Weighted Anderson clusters for the spin-(2, 1) Heisenberg chain with biquadratic exchange

Each cell n ∈ ℤ has spins aₙ and bₙ of lengths 2 and 1 (ħ = 1), and

H = Σₙ [aₙ·bₙ + bₙ·aₙ₊₁ − 0.5 [(aₙ·bₙ)² + (bₙ·aₙ₊₁)²]].

Bound the ground-state energy per cell, e, by sharing each coupling among its copies in a finite cluster, equally and then optimally.

Gaps come from the printed, rounded bounds.

If the translates of K add up to H, then e is at least K's lowest level. All bounds are verified and rounded outwards. On the consecutive sites a₁, b₁, a₂, equal shares give

K = a₁·b₁ + b₁·a₂ − (1/2) [(a₁·b₁)² + (b₁·a₂)²].

For total spin 3, with a₁ + b₁ of length 1, 2 or 3, the matrix is [[−54/5, 9√10/10, −3√6/5], [9√10/10, −9/2, 3√15/5], [−3√6/5, 3√15/5, −27/10]]. The lowest sectors of K begin at −3 for total spin 0 (1 multiplet), −8.541 for 1 (3), −10.243 for 2 (3) and −(27 + 3√57)/4 ≈ −12.4124 for 3 (3). So e ≥ −12.413.

On the consecutive sites a₁, b₁, a₂, b₂ (written a₁…b₂), equal shares give

K = (1/2) (a₁·b₁ + a₂·b₂) + b₁·a₂ − (1/4) [(a₁·b₁)² + (a₂·b₂)²] − (1/2) (b₁·a₂)².

The lowest sectors of K begin at −10.633 for total spin 1 (7 multiplets), −12.959 for 2 (9), −10.795 for 3 (8) and −9.681 for 4 (6). So e ≥ −12.959.

The lowest multiplet has ⟨a₁·b₁⟩ = −1.75 and ⟨a₂·b₂⟩ = −2.91; ⟨(a₁·b₁)²⟩ = 6.16 and ⟨(a₂·b₂)²⟩ = 8.66. To first order, moving part of a positive coupling to a copy with a higher mean, or of a negative coupling to a copy with a lower mean, raises the level. Optimizing and rounding gives

K = 1.06 a₁·b₁ − 0.06 a₂·b₂ + b₁·a₂ − 0.42 (a₁·b₁)² − 0.08 (a₂·b₂)² − 0.5 (b₁·a₂)².

The lowest sectors of K begin at −10.174 for total spin 1, −12.3981 for 2, −12.087 for 3 and −12.382 for 4. So e ≥ −12.399. This cluster's −12.398 in the table below uses the shares before rounding.

Matrix-product states of bond dimension χ give e ≤ −11.649 (χ = 2), −12.102 (χ = 4) and −12.126 (χ = 8 to 48). For 6 of the 10 clusters tried, picked by their results, the table has the lower bound with equal shares, that level's total spin, and the bound with optimized shares. A gap is the distance to −12.126 as a fraction of that bound's depth below the infinite-temperature energy of −4.

cluster | spins | states | equal shares | total spin | gap | optimized | gap | time
a₁b₁a₂ | 3 | 75 | −12.413 | 3 | 3.5% | −12.413 | 3.5% | 0.01 s
a₁…b₂ | 4 | 225 | −12.959 | 2 | 10% | −12.398 | 3.3% | 0.03 s
a₁…a₃ | 5 | 1125 | −12.282 | 4 | 1.9% | −12.257 | 1.6% | 0.1 s
a₁…b₃ | 6 | 3375 | −12.642 | 3 | 6.3% | −12.246 | 1.5% | 0.2 s
b₁…b₄ | 7 | 10125 | −12.868 | 2 | 9.1% | −12.238 | 1.4% | 0.9 s
a₁…a₄ | 7 | 16875 | −12.231 | 5 | 1.3% | −12.198 | 0.89% | 0.5 s

So −12.198 ≤ e ≤ −12.126. The lower bound comes from the row a₁…a₄, whose shares are listed below. The cluster b₁…b₄, which cuts a₁·b₁, (a₁·b₁)² on the left and b₄·a₅, (b₄·a₅)² on the right, leaves an optimized gap of 0.112, which is 1.6 times the 0.072 of a₁…a₄, which cuts b₀·a₁, (b₀·a₁)² on the left and a₄·b₄, (a₄·b₄)² on the right. On a₁…b₃ optimizing gains 0.396. With the rest kept equal, reweighting aₙ·bₙ and bₙ·aₙ₊₁ alone recovers 86% of the unrounded gain; (aₙ·bₙ)² and (bₙ·aₙ₊₁)² alone, 83% (separate gains need not add up).

On a₁…a₄, the rounded shares below, listed from left to right, prove e ≥ −12.198. At the optimum, some state of the lowest level gives all copies of a term one mean. The means are uncertified.

term | copies' means at equal shares | new shares | common mean at the optimum | trial state
aₙ·bₙ | −2.53, −2.40, −2.30 | 0.5, 0.55, −0.05 | −2.406 | −2.390
bₙ·aₙ₊₁ | −2.30, −2.40, −2.53 | −0.05, 0.55, 0.5 | −2.406 | −2.390
(aₙ·bₙ)² | 7.73, 7.36, 7.16 | 0.01, −0.24, −0.27 | 7.385 | 7.347
(bₙ·aₙ₊₁)² | 7.16, 7.36, 7.73 | −0.27, −0.24, 0.01 | 7.386 | 7.347

Periodic rings have the uncertified energies per cell −12.3591 for 2 cells (below [−12.198, −12.126]), −12.1723 for 3 (inside) and −12.1386 for 4 (inside).

With coupling J on (aₙ·bₙ)² and (bₙ·aₙ₊₁)², the cluster a₁…b₂ has these rounded best shares. The upper bounds use χ ≤ 16.

J | equal-share bound | shares of aₙ·bₙ | (aₙ·bₙ)² | e ≥ | e ≤
−0.25 | −9.044 | 1, 0 | −0.25, 0 | −8.669 | −8.474
−0.75 | −16.904 | 1.1, −0.1 | −0.6, −0.15 | −16.171 | −15.814
−1 | −20.866 | 1.15, −0.15 | −0.8, −0.2 | −19.956 | −19.522
−1.5 | −28.817 | 1.25, −0.25 | −1.2, −0.3 | −27.570 | −26.972